Beyond T2 with three-electron density matrices: ZnF⁻, (8e, 7o)

The bond length is set to 1.86 Å. H is the Coulomb Hamiltonian of 8 electrons in the 7 natural orbitals of a ¹A₁ CASSCF/cc-pVDZ solution, with 16 inner orbitals (9 a₁, 1 a₂, 3 b₁, 3 b₂) kept full. This finite model is defined by its integrals in double precision, and its lower bounds say nothing about the continuum.

Orbitals (C2v labels; outer means beyond the valence shells):
1 (a₁): F 2sσ
2 (b₁), 3 (b₂): F 2pπ
4 (a₁): F 2pσ
5 (a₁): partly outer F pσ
6 (b₁), 7 (b₂): outer F pπ

The determinant Φ with occupations |2222000⟩ lies at −1877.3156 hartree. E is H's lowest singlet eigenvalue, in millihartree (mEh) from there, and −E will be called the correlation energy. How much of the gap that the two-electron conditions leave do the four three-electron conditions close, and which of them matter?

Energy bounds are rounded outwards (lower ones down, upper ones up). The gaps and percentages that follow come from the printed numbers.

⟨H⟩ is linear in the one- and two-electron density matrices (the moments), so its minimum under conditions that every state obeys is a lower bound, here certified in interval arithmetic. The minimizing moments are called the optimum. With annihilators a, occupations n = a†a and their total N, ⟨B†B⟩ ≥ 0 for any linear combination B of monomials aa (D), a†a† (Q) or a†a (G). For aaa (T1) or a†aa (T2), the three-electron terms cancel in ⟨B†B + BB†⟩ ≥ 0. The moments are spin-invariant, and obey the sum rules ⟨X(N − 8)⟩ = ⟨XS_z⟩ = 0 for X = 1 or a†a.

Full CI (142 ¹A₁ functions) gives a state Ψ with the leading weights |2222000⟩ 0.972, |2121110⟩ 0.0057, |2211101⟩ 0.0057, |2112011⟩ 0.0054, |2220200⟩ 0.0040, |2022020⟩ 0.0031. Ψ proves E ≤ −98.2519 and is numerically exact, so a lower bound's gap to that is its own slack. With two-electron moments alone:
conditions | E ≥ | gap | gap over −E | seconds
DQG | −100.117 | 1.8651 | 1.9% | 0.2
DQG+T1 | −99.806 | 1.5541 | 1.6% | 0.5
DQG+T1+T2 | −98.453 | 0.2011 | 0.20% | 1.9

T1 and T2 each ask only that a sum of two squares be positive. With three-electron moments as further unknowns, each square can be held positive alone: ⟨B†B⟩ ≥ 0 for B of type aaa (D3) and a†a†a† (Q3), which add up to T1, and a†aa (E3) and a†a†a (F3), which add up to T2. The sum rules, now also with X = a†a†aa, tie the 56 electron triples to the 28 pairs. The unknowns grow from 209 to 2,027, and the new conditions are matrices of these sizes, by spatial symmetry.
operators | a₁ | a₂ | b₁ | b₂
D3, Q3, spin 1/2 | 32 | 24 | 28 | 28
D3, Q3, spin 3/2 | 7 | 12 | 8 | 8
E3, F3, spin 1/2 | 99 | 72 | 86 | 86
E3, F3, spin 3/2 | 39 | 36 | 36 | 36

Each line below adds some of them to DQG+T1+T2. An eigenvalue is the least value of a condition's mean square over B with coefficients of norm 1, and the last column has those below −10⁻⁵ of the conditions left out, at the optimum found. That optimum is uncertified. Its three-electron moments do not enter ⟨H⟩ and need not be unique, so one violated inequality can sometimes be mended at no cost, even where the whole condition cannot.
added | E ≥ | gap over −E | share of the DQG+T1+T2 gap closed | seconds | eigenvalues
D3 and Q3 | −98.453 | 0.20% | 0% | 14 | E3 −0.0011, F3 −0.0012
E3 | −98.2676 | 0.016% | 92% | 14 | Q3 −0.00008, F3 −0.00013
F3 | −98.2572 | 0.0054% | 97% | 19 | E3 −0.00002
E3 and F3 | −98.2559 | 0.0041% | 98% | 23 | –
all four | −98.2559 | 0.0041% | 98% | 25 | –

With D3 and Q3, the optimum violates F3, for example on orbitals 1 [F 2sσ] and 6, 7 [outer F pπ]. Take B₁ = a†₆↑a†₇↑a₁↓, B₂ = a†₁↑a†₆↑a₇↓ and B₃ = a†₁↑a†₇↑a₆↓.
rounded mean of | Ψ | optimum
B₁†B₁ = n₁↓(1−n₆↑)(1−n₇↑) = n₁↓ − n₁↓n₆↑ − n₁↓n₇↑ + n₁↓n₆↑n₇↑ | 0.982742 | 0.982589
B₂†B₂ = (1−n₁↑)(1−n₆↑)n₇↓ | 0.000080 | 0.000064
B₃†B₃ = (1−n₁↑)n₆↓(1−n₇↑) | 0.000080 | 0.000064
B₁†B₂ = (1−n₆↑)a†₁↑a†₁↓a₇↓a₇↑ | −0.008568 | −0.008639
B₁†B₃ = −(1−n₇↑)a†₁↑a†₁↓a₆↓a₆↑ | 0.008568 | 0.008639
B₂†B₃ = −(1−n₁↑)a†₇↑a†₇↓a₆↓a₆↑ | −0.000078 | −0.000025
For B = B₁ + 41B₂ − 41B₃, the last column gives ⟨B†B⟩ = 0.982589 + 1681×0.000064 + 1681×0.000064 − 82×0.008639 − 82×0.008639 + 3362×0.000025 = −0.134989, against 0.108786 in Ψ. T2 lets this pass, because the optimum's ⟨BB†⟩ is about 27, which makes up for it. Imposing this 3×3 block alone gains next to nothing.

The optima can be compared with Ψ. In this selection, n with no arrow counts both spins, and S is an orbital's spin.
rounded mean of | Ψ | all four | DQG+T1+T2 | DQG
n₁ | 1.999 | 1.999 | 1.999 | 1.999
n₂, n₃ | 1.982 | 1.982 | 1.982 | 1.981
n₄ | 1.980 | 1.980 | 1.980 | 1.979
n₅ | 0.021 | 0.021 | 0.021 | 0.022
n₆, n₇ | 0.018 | 0.018 | 0.018 | 0.019
a†₅↑a†₅↓a₄↓a₄↑ | −0.064 | −0.064 | −0.064 | −0.066
a†₆↑a†₆↓a₂↓a₂↑ | −0.057 | −0.057 | −0.057 | −0.058
a†₆↑a†₆↓a₁↓a₁↑ | −0.009 | −0.009 | −0.009 | −0.011
S₄·S₅ | −0.008 | −0.008 | −0.008 | −0.008
S₂·S₆ | −0.008 | −0.008 | −0.008 | −0.008

So −98.2559 ≤ E ≤ −98.2519. The three-electron conditions divide the gap by about 0.2011/0.0040 = 50, for 13 times the run time.